A one-dimensional cluster A₄B₂ with contact forces

The real line holds four bosons A of mass 1 and two bosons B of mass 9. H = Σpᵢ²/2mᵢ + Σgᵢⱼδ(xᵢ − xⱼ) over 15 pairs (ħ = 1), where g(AA) = −3, g(AB) = −1 and g(BB) = −3. Is A₄B₂ stable, and where is the bottom E of its spectrum?

Decimal bounds, including those on the margin of stability, are rounded outwards (lower ones down, upper ones up). Percentages come from the printed bounds.

A pair of reduced mass μ has the cusp exp(−κ|x|), with κ = −μg: κ(AA) = 3 × 1/2 = 3/2, κ(AB) = 1 × 9/10 = 9/10 and κ(BB) = 3 × 9/2 = 27/2. So A₂ is bound at −½ × 3/2 × 3 = −9/4, AB is bound at −½ × 9/10 × 1 = −9/20 and B₂ is bound at −½ × 27/2 × 3 = −81/4.

Hall–Post: the internal kinetic energy is the sum of the pairs' relative ones with weights (mᵢ + mⱼ)/22, and each weight divides that pair's energy. That gives E ≥ −6 × (9/4)/(1/11) − 8 × (9/20)/(5/11) − (81/4)/(9/11) = −18117/100 = −181.1700.

Barta: E is at least the least Hψ/ψ of any positive ψ. The product ψ of the 15 cusps cancels every δ, and decays in each gap at the rate a = Σκ of the pairs spanning it. With vᵢ = −∂ᵢ ln ψ/mᵢ, the nine orderings up to reflection have
ordering | a | v | Hψ/ψ = −Σ½mv² | probability, rounded to sum to 1
AAAABB | 63/10, 48/5, 99/10, 36/5, 171/10 | −63/10, −33/10, −3/10, 27/10, −11/10, 19/10 | −5067/100 | 0.2971
AAABAB | 63/10, 48/5, 99/10, 108/5, 171/10 | −63/10, −33/10, −3/10, −13/10, 9/2, 19/10 | −5931/100 | 0.0990
AAABBA | 63/10, 48/5, 99/10, 108/5, 63/10 | −63/10, −33/10, −3/10, −13/10, 17/10, 63/10 | −6579/100 | 0.2688
AABAAB | 63/10, 48/5, 231/10, 108/5, 171/10 | −63/10, −33/10, −3/2, 3/2, 9/2, 19/10 | −6291/100 | 0.0424
AABABA | 63/10, 48/5, 231/10, 108/5, 63/10 | −63/10, −33/10, −3/2, 3/2, 17/10, 63/10 | −6939/100 | 0.1152
AABBAA | 63/10, 48/5, 231/10, 48/5, 63/10 | −63/10, −33/10, −3/2, 3/2, 33/10, 63/10 | −7083/100 | 0.1296
ABAAAB | 63/10, 108/5, 231/10, 108/5, 171/10 | −63/10, −17/10, −3/2, 3/2, 9/2, 19/10 | −6147/100 | 0.0188
ABAABA | 63/10, 108/5, 231/10, 108/5, 63/10 | −63/10, −17/10, −3/2, 3/2, 17/10, 63/10 | −1359/20 | 0.0256
BAAAAB | 171/10, 108/5, 231/10, 108/5, 171/10 | −19/10, −9/2, −3/2, 3/2, 9/2, 19/10 | −5499/100 | 0.0035
The least value, in AABBAA, proves E ≥ −7083/100 = −70.8300. The probabilities go as 1/Πa, halved for AABBAA, ABAABA and BAAAAB with no separate mirror image, and averaging with their unrounded values gives E ≤ −61.5386.

The v need not be a gradient. Squaring ∂ᵢ + mᵢvᵢ proves E ≥ −max Σ½mv² whenever the separation speeds of two neighbours, before and after their exchange, add up to at least −2g: 6 for AA, 2 for AB and 6 for BB. The optimum rounds to this, with v reversed and negated in mirror images.
ordering | v | Σ½mv²
AAAABB | −7.37, −4.37, −1.37, 1.63, −0.86, 2.14 | 62.9102
AAABAB | −6.96, −3.96, −0.96, −1.12, 3.37, 2.06 | 62.94185
AAABBA | −6.62, −3.62, −0.62, −1.18, 1.82, 5.13 | 62.98665
AABAAB | −6.55, −3.55, −1.42, 0.74, 3.74, 2.05 | 63.00515
AABABA | −6.2, −3.2, −1.44, 1.12, 1.75, 5.44 | 62.87645
AABBAA | −5.87, −2.87, −1.5, 1.5, 2.87, 5.87 | 62.9438
ABAAAB | −6.14, −1.76, −1.89, 1.11, 4.11, 2.07 | 62.9192
ABAABA | −5.78, −1.74, −1.5, 1.5, 1.74, 5.78 | 62.9068
BAAAAB | −2.12, −4.5, −1.5, 1.5, 4.5, 2.12 | 62.9496
In AAABBA, for instance, AA has 2 × 3 = 6, AB has −0.56 + 2.56 = 2 with AABABA, BB has 2 × 3 = 6 and BA has 3.31 − 1.31 = 2 with AAABAB. Hence E ≥ −63.00515.

For an upper bound, let the rate in a gap depend freely on the two groups that it separates: a = 6.2 for A–A₃B₂, 18.3 for B–A₄B, 9.8 for A₂–A₂B₂, 21.8 for AB–A₃B, 9.4 for B₂–A₄, 10.9 for A₃–AB₂ and 23 for A₂B–A₂B.
ordering | probability | v | Σ½mv² | contacts Σga
AAAABB | 0.2260 | −6.2, −3.6, −1.1, 1.5, −89/90, 61/30 | 50.44 | −18.6 − 29.4 − 32.7 − 9.4 − 54.9 = −145
AAABAB | 0.0974 | −6.2, −3.6, −1.1, −109/90, 3.5, 61/30 | 57.64 | −18.6 − 29.4 − 10.9 − 21.8 − 18.3 = −99
AAABBA | 0.2876 | −6.2, −3.6, −1.1, −109/90, 26/15, 6.2 | 65.65 | −18.6 − 29.4 − 10.9 − 65.4 − 6.2 = −130.5
AABAAB | 0.0462 | −6.2, −3.6, −22/15, 1.2, 3.5, 61/30 | 60.83 | −18.6 − 9.8 − 23 − 65.4 − 18.3 = −135.1
AABABA | 0.1363 | −6.2, −3.6, −22/15, 1.2, 26/15, 6.2 | 68.84 | −18.6 − 9.8 − 23 − 21.8 − 6.2 = −79.4
AABBAA | 0.1516 | −6.2, −3.6, −22/15, 22/15, 3.6, 6.2 | 70.76 | −18.6 − 9.8 − 69 − 9.8 − 18.6 = −125.8
ABAAAB | 0.0208 | −6.2, −26/15, −1.2, 1.2, 3.5, 61/30 | 58.91 | −6.2 − 21.8 − 69 − 65.4 − 18.3 = −180.7
ABAABA | 0.0306 | −6.2, −26/15, −1.2, 1.2, 26/15, 6.2 | 66.92 | −6.2 − 21.8 − 69 − 21.8 − 6.2 = −125
BAAAAB | 0.0035 | −61/30, −3.5, −1.2, 1.2, 3.5, 61/30 | 50.90 | −18.3 − 65.4 − 69 − 65.4 − 18.3 = −236.4
The unrounded entries give E ≤ −62.2246, and sums of 3, 8 and 24 such functions, which lack in–out correlation between identical particles, give −62.2730, −62.3418 and −62.3765 (1.3 s).

Against E ≤ −62.3765, relative gaps are 190% for Hall–Post, 14% for Barta and 0.91% for the unrounded v, whose bound is −62.9423 (30 ms). Uncertified, the optimum's multipliers (and the trial state) give probability 0.312 (0.292) to AAABBA, 0.164 (0.214) to AAAABB and 0.184 (0.159) to AABBAA, the trial state's three likeliest orderings, while ⟨δ⟩ is 3.07 (3.03) for AA, 3.58 (3.55) for AB and 13.96 (13.91) for BB.

The same bound on the fragments gives thresholds of −171/4 for B₂ + A₄, at least −41.1377 for A + A₃B₂, at least −31.0248 for A₃ + AB₂, at least −30.4904 for A₂ + A₂B₂, at least −29.8921 for B + A₄B, at least −13.5644 for AB + A₃B and at least −8.1132 for A₂B + A₂B. So A₄B₂ is stable, by at least 19.6265 and at most 20.1923, against B₂ + A₄.